Casimir bounds for V₁₁ as an 11-site fragment of the triangular lattice

Sites 1, 3, 4, 9, 10, 11 are V⁴⁺ (s = 1/2); sites 2, 5, 6, 7, 8 are V³⁺ (s = 1). H = Σ J Sᵢ·Sⱼ over 14 bonds (model values, cm⁻¹):
J = 100 on 1–3, 1–4, 3–4, 9–10, 9–11, 10–11
J = 20 on 2–3, 3–5, 7–9, 8–9
J = −10 on 2–5, 5–6, 6–7, 7–8
Bound E₀, the lowest of its 15,552 energies, by splitting H into solvable pieces.

Bounds are rounded outwards (lower ones down, upper ones up). Gaps, the slack and its shares come from the printed numbers.

If H is a sum of pieces, E₀ is at least the sum of their lowest eigenvalues. S(A) sums the spins on the sites A, so S(A)² = Σ s(s+1) + 2Σ Sᵢ·Sⱼ. Two such spins of sizes a and b, coupled to c (written a ⊗ b → c), have S(A)·S(B) = [c(c+1) − a(a+1) − b(b+1)]/2. Images are under the 8 symmetries generated by (10 11), (1 4) and (1 10)(2 8)(3 9)(4 11)(5 7).

Minimizing each bond, E₀ ≥ −6×100×(1/2)×(1/2 + 1) − 4×20×(1/2)×(1 + 1) − 4×10×1×1 = −570. That would need S₃·S(1,2,4,5) = −2×0.75 − 2×1 = −3.5, below its minimum −2.

A star is a site with some of its neighbours. A linear program shares the couplings among stars:
  20 S₃·S(1,2,4,5) ≥ −20×(1/2)×(3 + 1) = −40; likewise S₉·S(7,8,10,11)
  50 S₁·S(3,4) ≥ −50×(1/2)×(1 + 1) = −50; likewise S₄·S(1,3), S₁₀·S(9,11) and S₁₁·S(9,10)
  30 S₃·S(1,4) ≥ −30×(1/2)×(1 + 1) = −30; likewise S₉·S(10,11)
  −10 S₂·S₅ ≥ −10×1×1 = −10; likewise S₇·S₈
  −10 S₅·S₆ ≥ −10×1×1 = −10; likewise S₆·S₇
Pairs in several pieces get their full J: 50 + 30 + 20 = 100 on 1–3; 2×50 = 100 on 1–4 (and pairs equivalent by symmetry). So E₀ ≥ −2×40 − 4×50 − 2×30 − 2×10 − 2×10 = −380. No weights do better: ⟨Sᵢ·Sⱼ⟩ = −0.5 on 1–3, 1–4, 2–3, 3–4, 3–5, 7–9, 8–9, 9–10, 9–11, 10–11; 1 on 2–5, 5–6, 6–7, 7–8 obeys all such inequalities at this energy. But it makes S(1,3,4)² = 2.25 + 2×(−3×0.5) = −0.75, below its minimum 0.75.

Adding triangles:
  50 S(1,3,4)² ≥ 50×(1/2)×(3/2) = 37.5; likewise S(9,10,11)²
  20 S₃·S(2,5) ≥ −20×(1/2)×(2 + 1) = −30; likewise S₉·S(7,8)
  −10 S₂·S₅ ≥ −10×1×1 = −10; likewise S₇·S₈
  −10 S₅·S₆ ≥ −10×1×1 = −10; likewise S₆·S₇
Subtract the squares' s(s+1) terms, 300×0.75 = 225. So E₀ ≥ 2×37.5 − 2×30 − 2×10 − 2×10 − 225 = −250.

Any state's mean energy bounds E₀ from above. A collinear state with 3, 9 down frustrates 1–4, 10–11 and gives −4×25 − 8×10 + 2×25 = −130. In a coupled state Sᵢ acts as gᵢS(A) (projection theorem), with g = 1 at first. Joining A to B adds the energy K times the product S(A)·S(B), where K = Σ J gᵢgⱼ over the bonds between them:
  Align S(2,5) to 2: g = 1/2, inner bonds −10×1 = −10.
  Align S(7,8) to 2: g = 1/2, inner bonds −10×1 = −10.
  S₁₀ with S₁₁, 1/2 ⊗ 1/2 → 0: product (0 − 0.75 − 0.75)/2 = −0.75, K = 100, energy −75.
  S₁ with S₄, 1/2 ⊗ 1/2 → 0: product (0 − 0.75 − 0.75)/2 = −0.75, K = 100, energy −75.
  S(2,5) with S₃, 2 ⊗ 1/2 → 3/2: product (3.75 − 6 − 0.75)/2 = −1.5, K = 2×20×(1/2) = 20, energy −30; g scales by (6 − 1.5)/3.75 = 6/5 and −1/5.
  S(7,8) with S₉, 2 ⊗ 1/2 → 3/2: product (3.75 − 6 − 0.75)/2 = −1.5, K = 2×20×(1/2) = 20, energy −30; g scales by (6 − 1.5)/3.75 = 6/5 and −1/5.
  S₆ with S(7,8,9), 1 ⊗ 3/2 → 5/2: product (8.75 − 2 − 3.75)/2 = 1.5, K = −10×(3/5) = −6, energy −9; g scales by (2 + 1.5)/8.75 = 2/5 and 3/5.
  S(2,3,5) with S(6,7,8,9), 3/2 ⊗ 5/2 → 4: product (20 − 3.75 − 8.75)/2 = 3.75, K = −10×(2/5)×(3/5) = −2.4, energy −9.
So E₀ ≤ −2×10 − 2×75 − 2×30 − 2×9 = −248, with S = 4 carried by S(2,3,5…9).

method | certified E₀ | relative gap to −248.508
14 bonds | ≥ −570.00 | 129%
+ 37 stars | ≥ −380.00 | 53%
+ 4 triangles | ≥ −250.00 | 0.60%
+ mixtures of S(A)², S(B)², S(A)·S(B) on pairs, ≤ 6 connected sites, stars or bicliques (<0.1 s) | ≥ −250.00 | 0.60%
SDP, ⟨O†O⟩ ≥ 0 for O linear in the spins (21 moments, <0.1 s) | ≥ −402.98 | 62%
SDP, O quadratic (360 moments, 0.2 s) | ≥ −248.551 | 0.017%
collinear | ≤ −130.00 | 48%
coupled | ≤ −248.00 | 0.20%
diagonalization (blocks ≤ 730, 0.3 s) | −248.509 to −248.508 | 0

Uncertified ⟨Sᵢ·Sⱼ⟩, averaged over images, in the ground state (coupled state in brackets): 0.000 (0.000) on 1–3, −0.750 (−0.750) on 1–4, −0.777 (−0.750) on 2–3, 0.998 (1.000) on 2–5, −0.715 (−0.750) on 3–5, 0.943 (0.900) on 5–6. The last split's slack, −248.508 + 250 = 1.492, divides among its pieces by how far their means in that state (from unrounded correlations) exceed their minima:
piece | mean | minimum | share with images
−10 S₅·S₆ | −9.434 | −10 | 76%
20 S₃·S(2,5) | −29.836 | −30 | 22%
−10 S₂·S₅ | −9.984 | −10 | 2%
50 S(1,3,4)² | 37.5 | 37.5 | 0%

Diagonalization finds S = 4 for the ground state. It puts other total spins, led by 3, above −243.43, so at least 5.078 cm⁻¹ higher.